20 + 12 unequal charges on the sphere S⁵ with the Coulomb repulsion 1/r

32 classical particles lie on the unit sphere in ℝ⁶: 20 of kind A with charge q = 1 and 12 of kind B with charge q = 6. A pair at chord distance r has the energy qq′ times 1/r. Enclose the lowest total energy E₀.

Bounds are rounded outwards (lower ones down, upper ones up). Unless stated otherwise, gaps come from the printed bounds.

With t = x·y = 1 − r²/2, two unit charges have f(t) = 1/(2 − 2t)^(1/2). The zonal polynomials of S⁵ are P₁ = t, P₂ = (6t² − 1)/5, P₃ = (8t³ − 3t)/5, P₄ = (80t⁴ − 48t² + 3)/35, … By the addition theorem, Σ_ij z_i z_j P_k(t_ij) ≥ 0 for any weights z.

First take z = q. Then any h = Σ c_k P_k ≤ f with c₁, c₂, … ≥ 0 gives E₀ ≥ [8464c₀ − 452h(1)]/2, as Σq = 92 and Σq² = 452. That is the Delsarte–Yudin problem for M = 2116/113 ≈ 18.726 equal particles. If their low multipoles vanished, a particle's partners would have Σ t^j = M⟨t^j⟩ − 1, with the uniform average ⟨t^j⟩, that is −1, 2.1209, −1, 0.1704, … The best h of degree m touches f at the nodes t of their Gauss or Radau rule, with weights w, and proves 226 Σ w f. The table uses the unrounded t and w.
m | t (w) | f(t) | lower bound
1 | −0.056 (17.73) | 0.6880 | 2755
2 | −1 (2.05), 0.067 (15.68) | 0.5000, 0.7321 | 2825.1
3 | −0.589 (5.16), 0.162 (12.56) | 0.5610, 0.7726 | 2848.1

A single h touches f at the same t for all pairs, whatever their charges. Instead give pairs of the kinds a and b their own h_ab = c_ab + Σ G_k[a, b] P_k ≤ f. If the matrices G_k are positive semidefinite, each multipole term T_k = ½ Σ_ij q_i q_j G_k[a_i, a_j] P_k(t_ij) is nonnegative, and E is a constant plus Σ_pairs qq′(f − h_ab) + Σ T_k. A certificate of degree 4, checked in interval arithmetic, is
h_AA = 0.76347 + 0.4778 P₁ + 0.3518 P₂ + 0.251 P₃ + 0.1133 P₄
h_AB = 0.75646 + 0.4335 P₁ + 0.2663 P₂ + 0.1223 P₃ + 0.011 P₄
h_BB = 0.74717 + 0.3934 P₁ + 0.2016 P₂ + 0.0596 P₃ + 0.0011 P₄
The G_k pass an exact positivity test, with determinants 4.4×10⁻⁵, 7.2×10⁻⁶, 2.3×10⁻⁶, 3.6×10⁻⁶. The constant is qq′c_ab for each pair, less ½q² Σ_k G_k[a, a] for each particle:
E₀ ≥ 190 × 0.76347 + 1440 × 0.75646 + 2376 × 0.74717 − 10 × 1.1939 − 216 × 0.6557 = 2856.06742.

Semidefinite programs give the best certificates. The middle columns are the dual optimum's nearest shell with at least 0.05 partners, as t (partners), and are uncertified.
degree | A around A | A around B | B around B | lower bound | seconds
1 | 0.031 (19) | −0.024 (20) | −0.083 (11) | 2757 | 0.06
2 | 0.218 (17.5) | 0.123 (16.92) | 0.018 (10) | 2827.3 | 0.09
4 | 0.536 (7.39) | 0.281 (12.29) | 0.056 (9.08) | 2856.19 | 0.2
5 | 0.528 (8.79) | 0.293 (10.83) | 0.058 (9.34) | 2856.64 | 0.1
9 | 0.528 (8.79) | 0.293 (10.83) | 0.058 (9.34) | 2856.64 | 0.2
16 | 0.528 (8.79) | 0.293 (10.83) | 0.058 (9.34) | 2856.64 | 0.5

The best of 800 numerical descents has its nearest pairs in these ranges (up to four in a row).
pairs | t (partners) | energy of all such pairs
A around A | 0.62 to 0.5 (3.8), 0.42 (0.3), 0.27 to 0.25 (0.9), 0.16 (0.6) | 141.519
A around B | 0.34 to 0.26 (11.92), 0.18 (0.5), −0.3 to −0.34 (2.75), −0.4 (0.25) | 1072.820
B around B | 0.18 to 0.12 (3), 0.01 to −0.01 (6), −0.69 to −0.71 (2) | 1644.094
So 2856.64 ≤ E₀ ≤ 2858.44. Relative to the correlation energy (the 250.5 saved over random positions), the gap is 4.1% with a single h of degree 3, and with matrices 40% at degree 1, 12% at 2, 0.90% at 4, 0.72% at 5, 0.72% at 9 and 0.72% at 16.

From unrounded values, the last gap comes from f − h on BB pairs (35%), f − h on AB pairs (29%), T₄ (19%), f − h on AA pairs (7%) and other terms, each no larger (10% in all). In the degree-16 certificate, the top eigenvectors of G₁, G₂, …, times the charges, weight a B 5.4, 4.4, 2.71, 0.61, −0.71 times as much as an A, against the charge ratio 6.